A sum of squares for a compass model in a field on an infinite sawtooth chain

Each site has a spin ½ with Pauli matrices X, Y, Z, and a string is a product of these. H is the sum of h over all shifts of the site numbers by multiples of 2. Enclose the ground-state energy per cell, e₀, for
  (a) h = −2X₁X₂ − 2Y₁Y₃ − 2Z₂Z₃ − 2Y₁ − Y₂
  (b) h = −2X₁X₂ − Y₁Y₃ − Z₂Z₃ − Z₁ − 2Z₂

Bounds are rounded outwards (lower ones down, upper ones up). Unless stated otherwise, percentages come from the rounded numbers as printed.

(a) Giving each term its own lowest eigenvalue, e₀ ≥ −9. The aim is to write the energy as a constant plus squares A†A, whose means cannot be negative. H is unchanged by shifts. Average the ground state over them, and write ≃ between operators that then have equal means. In A†A, two strings with real coefficients leave a cross term only if they commute, and a relative factor i reverses that. Take
  A₁ = 6 − 2Y₁Y₃ − 2Z₂Z₃ − 2X₃X₄ − 3Y₃ − Y₄
    A₁² = 58 − 24Y₁Y₃ − 24Z₂Z₃ − 24X₃X₄ − 36Y₃ − 12Y₄ + 12Y₁ + 4Y₁Y₃Y₄ + 4Z₂Z₃Y₄ + 6Y₃Y₄ ≃ 58 − 24Y₁Y₃ − 24Z₂Z₃ − 24X₁X₂ − 24Y₁ − 12Y₂ + 4Y₁Y₃Y₄ + 4Z₂Z₃Y₄ + 6Y₁Y₂
  A₂ = 2Y₁Y₃ + 2Z₂Z₃ + 3Y₃ − 5Y₄
    A₂² = 42 + 12Y₁ − 20Y₁Y₃Y₄ − 20Z₂Z₃Y₄ − 30Y₃Y₄ ≃ 42 + 12Y₁ − 20Y₁Y₃Y₄ − 20Z₂Z₃Y₄ − 30Y₁Y₂
Let W = 5A₁² + A₂², and compare it with the energy term by term:
operator | coefficient in W | in 60h
X₁X₂ | 5·(−24) = −120 | −120
Y₁Y₃ | 5·(−24) = −120 | −120
Z₂Z₃ | 5·(−24) = −120 | −120
Y₁ | 5·(−24) + 12 = −108 | −120
Y₂ | 5·(−12) = −60 | −60
Y₁Y₃Y₄ | 5·4 − 20 = 0 | 0
Z₂Z₃Y₄ | 5·4 − 20 = 0 | 0
Y₁Y₂ | 5·6 − 30 = 0 | 0
1 | 5·58 + 42 = 332 | 0
So 60h ≃ W − 332 − 12Y₁. As ⟨W⟩ ≥ 0 and no string's mean exceeds 1 in size, e₀ ≥ (−332 − 12)/60 = −86/15 ≥ −5.7334.

For an upper bound, start from the state with Y₁ = Y₂ = 1, repeated every two sites. With c = cos θ and s = sin θ, U = exp(iθG/2) has U†PU = cP + i·sPG if P anticommutes with G. Apply U, with all its repeats, in turn for
  G = X₁Z₂, c₁ = 24/25, s₁ = 7/25
  G = X₂Z₃, c₂ = 24/25, s₂ = −7/25
Only products of the fixed strings have nonzero means in the starting state, so ⟨X₁X₂⟩ = s₁c₂ = 168/625, ⟨Y₁Y₃⟩ = c₁²c₂² = 331776/390625, ⟨Z₂Z₃⟩ = −c₁s₂ = 168/625, ⟨Y₁⟩ = ⟨Y₂⟩ = c₁c₂ = 576/625. This gives ⟨h⟩ = −2·(168/625) − 2·(331776/390625) − 2·(168/625) − 2·(576/625) − 576/625 ≤ −5.5386.

Hence −5.7334 ≤ e₀ ≤ −5.5386, a gap of 3.5% of the trial energy's depth below the spectrum's mean (at 0). A ring of 12 sites gives −5.551 (uncertified). Of the unrounded lower bound's slack in that ring, in shares rounded to add up, the squares in turn hold 63%, 29%, and the leftover terms 8%.

(b) Term by term, e₀ ≥ −7. Average as before. Take
  A₁ = 7 − 3X₁X₂ − 6Z₂
    A₁² = 94 − 42X₁X₂ − 84Z₂
  A₂ = 3 − X₁X₂ − 3Z₁ − Y₁Y₅
    A₂² = 20 − 6X₁X₂ − 18Z₁ − 6Y₁Y₅
  A₃ = 9 − 3Y₁Y₃ − 4Z₂Z₃ − 3X₃X₄ − Y₃Y₅ − 3Z₃
    A₃² = 125 − 54Y₁Y₃ − 72Z₂Z₃ − 54X₃X₄ − 18Y₃Y₅ − 54Z₃ + 6Y₁Y₅ + 24Z₂ ≃ 125 − 72Y₁Y₃ − 72Z₂Z₃ − 54X₁X₂ − 54Z₁ + 6Y₁Y₅ + 24Z₂
Let W = 2A₁² + A₂² + A₃²:
operator | in W | in 72h
X₁X₂ | 2·(−42) − 6 − 54 = −144 | −144
Y₁Y₃ | −72 | −72
Z₂Z₃ | −72 | −72
Z₁ | −18 − 54 = −72 | −72
Z₂ | 2·(−84) + 24 = −144 | −144
Y₁Y₅ | −6 + 6 = 0 | 0
1 | 2·94 + 20 + 125 = 333 | 0
So 72h ≃ W − 333. As ⟨W⟩ ≥ 0, e₀ ≥ −37/8 = −4.625.

For an upper bound, start from the state with Z₁ = Z₂ = Z₃ = Z₄ = 1, repeated every four sites. Apply U, with all its repeats, in turn for
  G = X₃Y₄, c₁ = 12/13, s₁ = −5/13
  G = Y₁X₂, c₂ = 12/13, s₂ = −5/13
  G = X₃Y₅, c₃ = 40/41, s₃ = 9/41
Then ⟨X₁X₂⟩ = −s₂c₃ = 200/533, ⟨Y₁Y₃⟩ = 0, ⟨Z₂Z₃⟩ = ⟨Z₄Z₅⟩ = c₁c₂c₃ = 5760/6929, ⟨Z₁⟩ = c₂c₃ = 480/533, ⟨Z₂⟩ = c₂ = 12/13, ⟨X₃X₄⟩ = −s₁ = 5/13, ⟨Y₃Y₅⟩ = c₁s₃ = 108/533, ⟨Z₃⟩ = c₁c₃ = 480/533, ⟨Z₄⟩ = c₁ = 12/13. The terms of h and of its shift by 2 give e₀ ≤ [−2·(200/533) − 5760/6929 − 480/533 − 2·(12/13) − 2·(5/13) − 108/533 − 5760/6929 − 480/533 − 2·(12/13)]/2 ≤ −4.4391.

Hence −4.625 ≤ e₀ ≤ −4.4391, a gap of 4.2% of the trial energy's depth below the spectrum's mean (at 0). A ring of 12 sites gives −4.503. The squares hold 13%, 18%, 69%.